Bounds on the charge gap of o-divinylbenzene in the extended Hubbard model

The molecule is C₁₀H₁₀, with the SMILES C=Cc1ccccc1C=C. Its 10 carbons, numbered in that order, have one π orbital each, and the 10 bonds are 1–2–…–10 and 3–8. The Hamiltonian is H = −t Σ hᵢⱼ + U Σ nᵢ↑nᵢ↓ + V Σ (nᵢ − 1)(nⱼ − 1), where hᵢⱼ = Σσ (c†ᵢσ cⱼσ + h.c.) hops along a bond. Here t = 1, U = 3 and V = 0.5 on the bonds, so energies are in units of t.

E(N) is the lowest energy of this finite lattice model with N π electrons and any spin. We bound Δ = E(11) + E(9) − 2E(10), the model's ionization energy less its electron affinity.

Bounds are rounded outwards (lower ones down, upper ones up). Differences and percentages come from the printed numbers.

The Hückel levels are ±2.2470, ±1.4142 (twice), ±0.8019 and ±0.5550, so 10 free electrons close a shell below a gap of 1.1100. Atom by atom, the frontier orbitals are (0.48, 0.27, −0.33, −0.12, 0.27, 0.27, −0.12, −0.33, 0.27, 0.48) at −0.5550 and (0.48, −0.27, −0.33, 0.12, 0.27, −0.27, −0.12, 0.33, 0.27, −0.48) at 0.5550. The interaction alone is least for occupations such as 1111111110, 1111111111 and 2111111111, with 9, 10 and 11 electrons. The graph is bipartite, so particle–hole symmetry gives E(11) = E(9) + 3.

energy | N = 9 | N = 10 | N = 11 | second difference
free electrons | −12.3096 | −12.8646 | −12.3096 | 1.1100
least interaction energy | 0 | 0 | 3 | 3
best determinant found (upper bounds) | −7.458 | −6.681 | −4.458 | 1.446
Lanczos vector (upper bounds) | −8.374 | −7.728 | −5.374 | 1.708

The Lanczos vectors have spins 1/2, 0 and 1/2. To prove Δ > 0, lower bounds on E(9) and E(11) must add up to more than 2×(−7.728) = −15.456. For each N we minimize ⟨H⟩ over moments for which ⟨A†B⟩ is a positive semidefinite matrix and ⟨A†(Σnᵢ − N)⟩ = 0, averaging over the symmetry (1↔10, 2↔9, 3↔8, 4↔7, 5↔6), and verify the dual solution in interval arithmetic. For N = 9 and 11 every multiplet has a member with total Sᶻ = ½, so that is fixed too. Rung 0 draws A and B from 1, cᵢσ, nᵢ, nᵢ↑nᵢ↓, cᵢ↑cᵢ↓ and the spins Sᵢ, and each later rung adds a family, all together with adjoints, spin-rotated images and i ↔ j.

rung | added | most moments | seconds | E(9) ≥ | E(10) ≥ | E(11) ≥ | Δ ≥ | Δ ≤
0 | – | 325 | 0.5 | −12.673 | −12.865 | −9.673 | −6.890 | 11.982
1 | nᵢ↓cᵢ↑ on the 10 atoms | 465 | 0.7 | −9.963 | −9.039 | −6.963 | −1.470 | 4.330
2 | c†ᵢσ cⱼσ′ and cᵢσ cⱼσ′ on the 10 bonds | 1235 | 6.8 | −9.091 | −8.293 | −6.091 | 0.274 | 2.838
3 | Sᶻᵢcⱼ↑ + S⁻ᵢcⱼ↓ on the 10 bonds | 1695 | 9.9 | −8.849 | −8.021 | −5.849 | 0.758 | 2.294
4 | nᵢcⱼ↑ on the 10 bonds | 2443 | 28 | −8.720 | −7.933 | −5.720 | 1.016 | 2.118
5 | c†ⱼ↓cᵢ↑cᵢ↓ on the 10 bonds | 3443 | 62 | −8.626 | −7.872 | −5.626 | 1.204 | 1.996

Rung 2 is the first to prove Δ > 0. By the last, 10 electrons are favoured over both 9 and 11 for every chemical potential between −7.728 + 8.626 = 0.898 and −5.626 + 7.728 = 2.102. From rung 5 on, the interaction provably widens the free gap of 1.1100. The last brackets on the three energies are 0.252, 0.144 and 0.252 wide, which makes that on Δ 0.792 wide, or 46% of the trial states' |Δ|.

Rung 4 gives these bounds when it is told less about the sector.

rung 4 with | E(9) ≥ | E(10) ≥ | E(11) ≥ | Δ ≥ | Δ ≤
no condition on Sᶻ | −8.808 | −7.933 | −5.808 | 0.840 | 2.118
only ⟨Σnᵢ⟩ = N | −8.808 | −7.933 | −5.808 | 0.840 | 2.118

These are some of the last rung's uncertified moments, with the symmetry-averaged trial states' in brackets.

moment | N = 9 | N = 10 | N = 11
⟨n₁⟩ | 0.897 (0.876) | 1.000 (1.000) | 1.103 (1.124)
⟨n₂⟩ | 0.917 (0.907) | 1.000 (1.000) | 1.083 (1.093)
⟨n₃⟩ | 0.882 (0.870) | 1.000 (1.000) | 1.118 (1.130)
⟨n₄⟩ | 0.905 (0.946) | 1.000 (1.000) | 1.095 (1.054)
⟨n₅⟩ | 0.899 (0.902) | 1.000 (1.000) | 1.101 (1.099)
Σ⟨nᵢ↑nᵢ↓⟩ | 1.060 (1.171) | 1.451 (1.521) | 2.060 (2.171)

For other values of V rung 4 gives:

V | E(9) | E(10) | E(11) | Δ ≥ | trial Δ | Δ ≤
0 | [−8.132, −7.815] | [−7.310, −7.102] | [−5.132, −4.815] | 0.940 | 1.574 | 1.990
0.375 | [−8.555, −8.223] | [−7.758, −7.561] | [−5.555, −5.223] | 1.012 | 1.676 | 2.070
0.75 | [−9.086, −8.707] | [−8.318, −8.091] | [−6.086, −5.707] | 1.010 | 1.768 | 2.222
1.5 | [−10.582, −10.054] | [−9.883, −9.529] | [−7.582, −7.054] | 0.894 | 1.950 | 2.658
3 | [−18.512, −18.045] | [−18.628, −18.238] | [−15.512, −15.045] | 2.452 | 3.386 | 4.166